A one-dimensional cluster ABC with contact forces

The real line holds one particle A of mass 1, one particle B of mass 1 and one particle C of mass 5. H = Σpᵢ²/2mᵢ + Σgᵢⱼδ(xᵢ − xⱼ) over three pairs (ħ = 1), where g(AB) = −1, g(AC) = −4 and g(BC) = −1. Is ABC stable, and where is the bottom E of its spectrum?

Decimal bounds, including those on the margin of stability, are rounded outwards (lower ones down, upper ones up). Percentages come from the printed bounds.

A pair of reduced mass μ has the cusp exp(−κ|x|), with κ = −μg: κ(AB) = 1 × 1/2 = 1/2, κ(AC) = 4 × 5/6 = 10/3 and κ(BC) = 1 × 5/6 = 5/6. So AB is bound at −½ × 1/2 × 1 = −1/4, AC is bound at −½ × 10/3 × 4 = −20/3 and BC is bound at −½ × 5/6 × 1 = −5/12.

Hall–Post: the internal kinetic energy is the sum of the pairs' relative ones with weights (mᵢ + mⱼ)/7, and each weight divides that pair's energy. That gives E ≥ −(1/4)/(2/7) − (20/3)/(6/7) − (5/12)/(6/7) = −329/36 ≥ −9.1389.

Barta: E is at least the least Hψ/ψ of any positive ψ. The product ψ of the three cusps cancels every δ, and decays in each gap at the rate a = Σκ of the pairs spanning it. With vᵢ = −∂ᵢ ln ψ/mᵢ, the three orderings up to reflection have
ordering | a | v | Hψ/ψ = −Σ½mv² | probability
ABC | 23/6, 25/6 | −23/6, −1/3, 5/6 | −529/72 − 1/18 − 125/72 = −329/36 | 1/7
ACB | 23/6, 4/3 | −23/6, 1/2, 4/3 | −529/72 − 5/8 − 8/9 = −319/36 | 25/56
BAC | 4/3, 25/6 | −4/3, −17/6, 5/6 | −8/9 − 289/72 − 125/72 = −239/36 | 23/56
The least value, in ABC, proves E ≥ −329/36 ≥ −9.1389. The probabilities go as 1/Πa, and averaging gives E ≤ −671/84 ≤ −7.9880.

The v need not be a gradient. Squaring ∂ᵢ + mᵢvᵢ proves E ≥ −max Σ½mv² whenever the separation speeds of two neighbours, before and after their exchange, add up to at least −2g: 2 for AB, 8 for AC and 2 for BC. The optimum rounds to this, with v reversed and negated in mirror images.
ordering | v | Σ½mv²
ABC | −3.6, −0.27, 0.78 | 8.03745
ACB | −3.62, 0.45, 1.4 | 8.03845
BAC | −1.67, −3, 0.93 | 8.0567
In ACB, for instance, AC has 4.07 + 3.93 = 8 with CAB and CB has 0.95 + 1.05 = 2 with ABC. Hence E ≥ −8.0567.

For an upper bound, let the rate in a gap depend freely on the two groups that it separates: a = 3.7 for A–BC, 1.5 for B–AC and 4.3 for C–AB.
ordering | probability | v | Σ½mv² | contacts Σga
ABC | 0.1579 | −3.7, −0.6, 0.86 | 8.874 | −3.7 − 4.3 = −8
ACB | 0.4526 | −3.7, 0.44, 1.5 | 8.454 | −14.8 − 1.5 = −16.3
BAC | 0.3895 | −1.5, −2.8, 0.86 | 6.894 | −1.5 − 17.2 = −18.7
The unrounded entries give E ≤ −8.0114, and sums of 3, 8 and 24 such functions give −8.0196, −8.0236 and −8.0245 (0.52 s).

Against E ≤ −8.0245, relative gaps are 14% for Hall–Post, 14% for Barta and 0.25% for the unrounded v, whose bound is −8.0449 (6 ms). Uncertified, the optimum's multipliers (and the trial state) give probability 0.468 (0.461) to ACB, 0.364 (0.381) to BAC and 0.168 (0.158) to ABC, while ⟨δ⟩ is 1.21 (1.16) for AB, 3.39 (3.39) for AC and 1.30 (1.32) for BC.

Thresholds are −20/3 for B + AC, −5/12 for A + BC and −1/4 for C + AB. So ABC is stable, by at least 1.3578 and at most 1.3783, against B + AC.